Delsarte–Yudin bounds for 34 particles on the sphere S² with the flat-topped repulsion exp(−(r/0.6)³)

N = 34 classical particles lie on the unit sphere in ℝ³, and r is the chord between two. The energy E sums exp(−(r/0.6)³) over all 561 pairs, and E₀ is its minimum. Particles may coincide.

Bounds are rounded outwards (lower ones down, upper ones up). Gaps and the slack on the trial come from the printed bounds, and shares of the slack are rounded so that they add up.

Write exp(−(r/0.6)³) as f(t), with t = x·y = 1 − r²/2. The zonal polynomials of S² are P₁ = t, P₂ = (3t² − 1)/2, P₃ = (5t³ − 3t)/2, P₄ = (35t⁴ − 30t² + 3)/8, P₅ = (63t⁵ − 70t³ + 15t)/8, … By the addition theorem, each structure factor S_k = 1 + (1/17) Σ_pairs P_k(t) is a sum of squares. For h = Σ c_k P_k,
E = 578 c₀ − 17 h(1) + Σ_pairs (f − h) + 17 Σ_(k≥1) c_k S_k,
so E₀ ≥ 578 c₀ − 17 h(1) if h ≤ f and c₁, c₂, … ≥ 0. Numerically f = 0.0812 + 0.215 P₁ + 0.276 P₂ + 0.257 P₃ + 0.181 P₄ + 0.0896 P₅ + 0.0165 P₆ − 0.0236 P₇ − 0.0342 P₈ − 0.0278 P₉ + … The negative P₇ term rules out h = f.

Linear programs find h, and interval arithmetic proves h ≤ f. The dual optimum (uncertified) gives a particle w partners at each contact point t, and its first negative S_k shows the least degree worth trying next. Up to degree 1 nothing beats h = 0 noticeably.
degree | t (w) with w ≥ 0.01 | f(t) | lower bound | next S_k ≤ −0.002 (k ≤ 30) | seconds
2 | −1 (8.2), 0.292 (24.8) | <10⁻¹², 0.0004 | 0.1 | S₃ = −17 | 0.04
3 | −0.592 (16.4), 0.525 (16.6) | 4×10⁻¹², 0.014 | 3.9 | S₄ = −11 | 0.05
4 | −1 (3.6), −0.317 (16.8), 0.631 (12.6) | <10⁻¹², 3×10⁻⁹, 0.053 | 11.3 | S₅ = −11 | 0.05
5 | −0.786 (9), −0.048 (14.4), 0.701 (9.5), 1 (0.08) | <10⁻¹², 8×10⁻⁷, 0.118, 1 | 20.35 | S₆ = −7.7 | 0.08
7 | −1 (1.7), −0.657 (9.2), −0.004 (12.1), 0.653 (9.3), 1 (0.71) | <10⁻¹², <10⁻¹², 2×10⁻⁶, 0.069, 1 | 22.93 | S₉ = −0.20 | 0.06
9 | −1 (1.7), −0.655 (9.3), 0 (12.1), 0.655 (9.3), 1 (0.7) | <10⁻¹², <10⁻¹², 2×10⁻⁶, 0.07, 1 | 22.93 | S₁₀ = −1.4 | 0.07
12 | −0.999 (1.7), −0.663 (9), −0.105 (5.3), 0.069 (7.3), 0.659 (9.1), 1 (0.69) | <10⁻¹², <10⁻¹², 2×10⁻⁷, 8×10⁻⁶, 0.074, 1 | 23.05 | S₁₉ = −0.072 | 0.08
30 | −0.999 (1.7), …, −0.092 (5.7), 0.075 (6.8), 0.66 (9.1), 1 (0.68) | <10⁻¹², …, 3×10⁻⁷, 9×10⁻⁶, 0.075, 1 | 23.05 | – | 0.1

The best of 300 descents puts the particles on 18 sites, to within r = 0.02: 16 sites holding 2 and 2 sites holding 1. Between sites t runs from −1 to 0.712. Its S_k start 0, 0.028, 0, 0.0062, 0.00019, 0.16, 7.7, 3.8, 0.34. Its verified energy gives 23.05 ≤ E₀ ≤ 24.21. Random positions average 45.58, so the correlation energy (the amount that the upper bound saves) is 21.37. Relative to the correlation energy, the gap is 113% at degree 2, 95% at 3, 60% at 4, 18% at 5, 6.0% at 7, 6.0% at 9, 5.4% at 12 and 5.4% at 30.

A short certificate is exactly
h = 0.06905 + 0.1875 P₁ + 0.2441 P₂ + 0.2293 P₃ + 0.1619 P₄ + 0.0832 P₅ + 0.0249 P₆,
with h ≤ f proved on 28 subintervals. It has h(1) = 0.99995 against f(1) = 1, so E₀ ≥ 22.91. Its slack on the trial is 1.30. From unrounded values, the S_k supply 15.4% of that, including S₂ (8.9%) and S₆ (5.2%). The table shares out the rest, assigning the trial's pairs to the nearest local minimum of f − h.
t | P₁, P₂, P₃, P₄, P₅, P₆ | f | h | pairs | share of slack
−1 | −1, 1, −1, 1, −1, 1 | <10⁻¹² | −0.00005 | 49 | 8.0%
−0.657 | −0.657, 0.147, 0.277, −0.429, 0.286, 0.013 | <10⁻¹² | −0.00003 | 144 | 16.2%
−0.003 | −0.003, −0.5, 0.004, 0.375, −0.006, −0.312 | 2×10⁻⁶ | −0.00007 | 176 | 14.9%
0.653 | 0.653, 0.14, −0.283, −0.429, −0.277, 0.025 | 0.06880 | 0.06879 | 176 | 45.4%
1 | 1, 1, 1, 1, 1, 1 | 1.00000 | 0.99995 | 16 | 0.1%

The same h gives E₀ ≥ 0.034525N² − 0.499975N for every N.
N | lower | trial's sites × occupancy | upper
32 | 19.35 | 14×2 + 4×1 | 21.04
33 | 21.09 | 15×2 + 3×1 | 22.61
34 | 22.91 | 16×2 + 2×1 | 24.21
35 | 24.79 | 17×2 + 1×1 | 26.03
36 | 26.74 | 18×2 | 27.93

Must particles come close? If all pairs have r ≥ r₀, h ≤ f is only needed there, and degree 30 gives E ≥ 23.14 for r₀ = 0.05, E ≥ 23.42 for r₀ = 0.1 and E ≥ 24.43 for r₀ = 0.2. The last exceeds the upper bound, so every ground state has a pair with r < 0.2.